A Jastrow factor for the transverse-field Ising model on an infinite decorated chain of four sites per cell

Each site has a spin ½ with Pauli matrices X, Y, Z, and a string is a product of these. H is the sum of h over all shifts of the site numbers by multiples of 4. Enclose the ground-state energy per cell, e₀, for
  (a) h = −3Z₁Z₄ − 3Z₂Z₄ − 3Z₂Z₅ − 3Z₃Z₄ − 3Z₃Z₇ − 2X₁ − 2X₂ − 2X₃ − 2X₄
  (b) h = −3Z₁Z₄ − Z₂Z₄ − Z₂Z₅ − Z₃Z₄ − Z₃Z₇ − X₁ − X₂ − 5X₃ − X₄

Bounds are rounded outwards (lower ones down, upper ones up). Percentages come from the rounded numbers as printed.

(a) Call a bond broken if its ZZ term is positive, and let ψ be the product of a factor x for each broken bond. No off-diagonal element of H is positive, so the least value of Hψ/ψ is a lower bound (Barta). Flipping a spin multiplies ψ by x for each of its bonds that breaks, and by 1/x for each that heals. Divide the size of each ZZ coupling into shares for its first and second site. Then Hψ/ψ is a sum over sites of a field term, the coefficient of X times those factors, and a bond term, the shares of the broken bonds minus those of the others. Each site can be minimized separately. Take
bond | x | shares of its two sites
1–4 | 2/3 | 9/4, 3/4
2–4 | 2/3 | 9/4, 3/4
2–5 | 2/5 | 3/2, 3/2
3–4 | 3/5 | 3/4, 9/4
3–7 | 2/3 | 3/2, 3/2
Each line names a site's bonds, up to shifts, and gives its field term plus its bond term for every pattern, in binary order with 1 for broken (00, 01, 10, 11 for two bonds):
  site 1 (2–5, 1–4), x = (2/5, 2/3), shares (3/2, 9/4): −8/15 − 15/4, −6/5 + 3/4, −10/3 − 3/4, −15/2 + 15/4; least −257/60
  site 2 (2–4, 2–5), x = (2/3, 2/5), shares (9/4, 3/2): −8/15 − 15/4, −10/3 − 3/4, −6/5 + 3/4, −15/2 + 15/4; least −257/60
  site 3 (3–7, 3–4, 3–7), x = (2/3, 3/5, 2/3), shares (3/2, 3/4, 3/2): −8/15 − 15/4, −6/5 − 3/4, −40/27 − 9/4, −10/3 + 3/4, −6/5 − 3/4, −27/10 + 9/4, −10/3 + 3/4, −15/2 + 15/4; least −257/60
  site 4 (1–4, 2–4, 3–4), x = (2/3, 2/3, 3/5), shares (3/4, 3/4, 9/4): −8/15 − 15/4, −40/27 + 3/4, −6/5 − 9/4, −10/3 + 9/4, −6/5 − 9/4, −10/3 + 9/4, −27/10 − 3/4, −15/2 + 15/4; least −257/60
So e₀ ≥ −257/60 − 257/60 − 257/60 − 257/60 = −257/15 ≥ −17.1334.

For an upper bound, take these blocks side by side (unnormalized, with Z = 1 on ↑), repeated every four sites:
  6|↑⟩ + |↓⟩ on site 1, with ⟨X₁⟩ = 12/37, ⟨Z₁⟩ = 35/37
  6|↑⟩ + |↓⟩ on site 2, with ⟨X₂⟩ = 12/37, ⟨Z₂⟩ = 35/37
  7|↑⟩ + |↓⟩ on site 3, with ⟨X₃⟩ = 7/25, ⟨Z₃⟩ = 24/25
  7|↑⟩ + |↓⟩ on site 4, with ⟨X₄⟩ = 7/25, ⟨Z₄⟩ = 24/25
A term's mean is the product of its parts' means in the blocks. This gives ⟨h⟩ = −3·(35/37)·(24/25) − 3·(35/37)·(24/25) − 3·(35/37)·(35/37) − 3·(24/25)·(24/25) − 3·(24/25)·(24/25) − 2·(12/37) − 2·(12/37) − 2·(7/25) − 2·(7/25) ≤ −16.0799.

Hence −17.1334 ≤ e₀ ≤ −16.0799, a gap of 6.6% of the trial energy's depth below the spectrum's mean (at 0). A ring of 12 sites gives −16.125 (uncertified).

(b) Take
bond | x | shares of its two sites
1–4 | 1/2 | 3/2, 3/2
2–4 | 3/5 | 3/4, 1/4
2–5 | 1/2 | 3/4, 1/4
3–4 | 6/7 | 1, 0
3–7 | 7/8 | 1/2, 1/2
The site terms are
  site 1 (2–5, 1–4), x = (1/2, 1/2), shares (1/4, 3/2): −1/4 − 7/4, −1 + 5/4, −1 − 5/4, −4 + 7/4; least −9/4
  site 2 (2–4, 2–5), x = (3/5, 1/2), shares (3/4, 3/4): −3/10 − 3/2, −6/5, −5/6, −10/3 + 3/2; least −11/6
  site 3 (3–7, 3–4, 3–7), x = (7/8, 6/7, 7/8), shares (1/2, 1, 1/2): −105/32 − 2, −30/7 − 1, −1715/384, −35/6 + 1, −30/7 − 1, −1920/343, −35/6 + 1, −160/21 + 2; least −118/21
  site 4 (1–4, 2–4, 3–4), x = (1/2, 3/5, 6/7), shares (3/2, 1/4, 0): −9/35 − 7/4, −7/20 − 7/4, −5/7 − 5/4, −35/36 − 5/4, −36/35 + 5/4, −7/5 + 5/4, −20/7 + 7/4, −35/9 + 7/4; least −20/9
So e₀ ≥ −9/4 − 11/6 − 118/21 − 20/9 = −3005/252 ≥ −11.9247.

For an upper bound, take these blocks side by side, repeated every four sites:
  |↑↓⟩ + |↓↑⟩ + 7|↓↓⟩ on sites 1 and 4, with ⟨X₁⟩ = ⟨X₄⟩ = 14/51, ⟨Z₁⟩ = ⟨Z₄⟩ = −49/51, ⟨Z₁Z₄⟩ = 47/51
  |↑⟩ + 4|↓⟩ on site 2, with ⟨X₂⟩ = 8/17, ⟨Z₂⟩ = −15/17
  3|↑⟩ + 4|↓⟩ on site 3, with ⟨X₃⟩ = 24/25, ⟨Z₃⟩ = −7/25
This gives ⟨h⟩ = −3·(47/51) − (−15/17)·(−49/51) − (−15/17)·(−49/51) − (−7/25)·(−49/51) − (−7/25)·(−7/25) − 14/51 − 8/17 − 5·(24/25) − 14/51 ≤ −10.6272.

Hence −11.9247 ≤ e₀ ≤ −10.6272, a gap of 12% of the trial energy's depth below the spectrum's mean (at 0). A ring of 12 sites gives −10.706.